Bosons with attraction between neighbours on the tetragonal lattice at filling 1/2

Each site of the infinite tetragonal lattice (square layers directly above one another) holds any number of bosons, n = b†b. A site has 4 in-plane bonds and 2 interlayer bonds.
H = −Σ_in-plane K_ij − ¼ Σ_interlayer K_ij − 0.2 Σ_in-plane n_i n_j − 0.05 Σ_interlayer n_i n_j + Σ u_i, with K_ij = b_i†b_j + h.c. and u = 3n(n − 1).
Bound e, the lowest energy per site at mean density ⟨n⟩ = 1/2.

Bounds and percentage ranges are rounded outwards (lower ends down, upper ends up). Gaps and other percentages come from the printed numbers.

Anderson's bound writes H as a sum of overlapping cluster Hamiltonians h, each at least its lowest level. A chemical potential handles the density: replacing u by v = u + 3n shifts e by 1.5. Each h conserves N = Σ n, so small N can be diagonalized (levels at or near the minimum are rounded down, to certified floors). For the tail of large N, h is bounded by a sum of one-site floors, since ±K_ij ≤ n_i + n_j, and 2n_i n_j ≤ n_i² + n_j².
An in-plane bond has h = −K₁₂ − 0.2n₁n₂ + (2/9)(v₁ + v₂). On |1, 1⟩, |2, 0⟩ (symmetrized) it is [17/15, −2; −2, 8/3]. For N = 0…2 the lowest levels are 0, −0.3334, −0.242. For whole n the floor is (17/30)n² − n ≥ 0.7n − 17/15 on each end, so h ≥ 0.7N − 34/15, which is at least −0.1667 from N = 3 on.
An interlayer bond has 1/4 times the h of an in-plane bond.
So e ≥ −1.5 + 2 × (−0.3334) − 0.0834 ≥ −2.251.

For the star of bonds around a site, let h be 0.54u + 1.57n at the centre, plus the mean of 0.41u + 1.4n − 2K − 0.4n n_centre over its 4 in-plane neighbours, plus the mean of 0.05u + 0.16n − 0.25K − 0.05n n_centre over its 2 interlayer neighbours. For N = 0…6 the lowest levels are 0, −0.236, −0.359, −0.4077, −0.407, −0.364, −0.275, and none is below −0.139 from there to N = 13. For whole n the floor is 1.395n² − 2.3n ≥ 0.3n − 1.205 on the centre, 0.2575n² − 0.4575n ≥ 0.3n − 0.5 on each of 4 tips and 0.0625n² − 0.12n ≥ 0.3n − 0.6975 on each of 2 tips, so h ≥ 0.3N − 4.6, which is at least −0.4 from N = 14 on. The stars add up to H with u replaced by u + 3.13n, so e ≥ −1.565 − 0.4077 ≥ −1.973.

Trial states bound e from above. The best Gutzwiller product of one-site states that was found has probabilities P(0), P(1), … ≈ 0.551, 0.399, 0.048, 0.002, <0.001, … with |⟨b⟩| = 0.68. From its unrounded amplitudes, on-site energy 0.319, neighbours' interaction −0.113 and hopping −2.084 give e ≤ −1.878. Products of clusters of 2 sites, holding 1/4 of the in-plane bonds, give −1.881. Those of 4 sites, holding 1/2 of the in-plane bonds, give −1.886.

In the table, a cluster's bonds first have equal weights within a class, each with its share of its ends. Then each u, n, K_ij and n_i n_j gets its own weight. The chemical potential is optimized for every entry. Sectors up to the listed N are certified one by one, on symmetric states, which hold the lowest level by Perron–Frobenius. Gaps from the reweighted bounds to −1.886 are relative to T = 2.08, the size of the hopping energy in the cluster product.
clusters | sites | N ≤ | states in the largest sector | e ≥ (equal) | e ≥ (reweighted) | gap | seconds
bonds | 2, 2 | 24 | 13 | −2.251 | −2.251 | 18% | 0.1
4-rings | 4, 4 | 6 | 24 | −2.061 | −2.056 | 8.2% | 0.08
stars | 7 | 15 | 2981 | −1.974 | −1.973 | 4.2% | 1

Once averaged over the lattice's symmetries, a state has the same ⟨n⟩, ⟨u⟩ and ⟨K⟩ throughout each class, and reweighting exploits that. The optimum of the equally weighted stars has these uncertified averages:
part | averages | its best share of the class's u or K
α: 1 site of degree 6 | ⟨n⟩ = 0.51, ⟨u⟩ = 0.254 | 0.53
β: 4 sites of degree 1 | ⟨n⟩ = 0.50, ⟨u⟩ = 0.226 | 0.42
γ: 2 sites of degree 1 | ⟨n⟩ = 0.42, ⟨u⟩ = 0.158 | 0.05
4 in-plane bonds α–β | ⟨K⟩ = 0.96 | 1.00
2 interlayer bonds α–γ | ⟨K⟩ = 0.84 | 1.00
After reweighting, ⟨u⟩ = 0.238 on sites, ⟨K⟩ = 0.95 on in-plane bonds and ⟨K⟩ = 0.91 on interlayer bonds. Leaving the weights of n or of u unoptimized gives −1.973 or −1.973. With all weights free, also making equivalent sites agree on every P(n) up to n = 4 adds nothing visible. At the reweighted optimum (−1.973) the 7-site cluster has N = 3 and 4 with weights 0.50 and 0.50, and P(n) ≈ 0.539, 0.423, 0.038, <0.001, … on a site of degree 6, against 0.549, 0.403, 0.046, 0.002, <0.001, … in the cluster product. Thus −1.973 ≤ e ≤ −1.886, and the Gutzwiller bound is too high by 0.38% to 4.6% of T.

With the hopping scaled by s, using reweighted stars:
s | e ≥ | Gutzwiller e ≤ | its largest |⟨b⟩|
1/4 | −0.480 | −0.448 | 0.59
1/2 | −0.945 | −0.880 | 0.64
3/4 | −1.449 | −1.365 | 0.67
5/4 | −2.508 | −2.405 | 0.69
3/2 | −3.051 | −2.941 | 0.69
2 | −4.148 | −4.028 | 0.70
As e is concave in s, the true hopping energy at s = 1 is at least (−4.148 + 1.886)/1 = −2.262 and at most (−1.886 + 0.945)/0.5 = −1.882.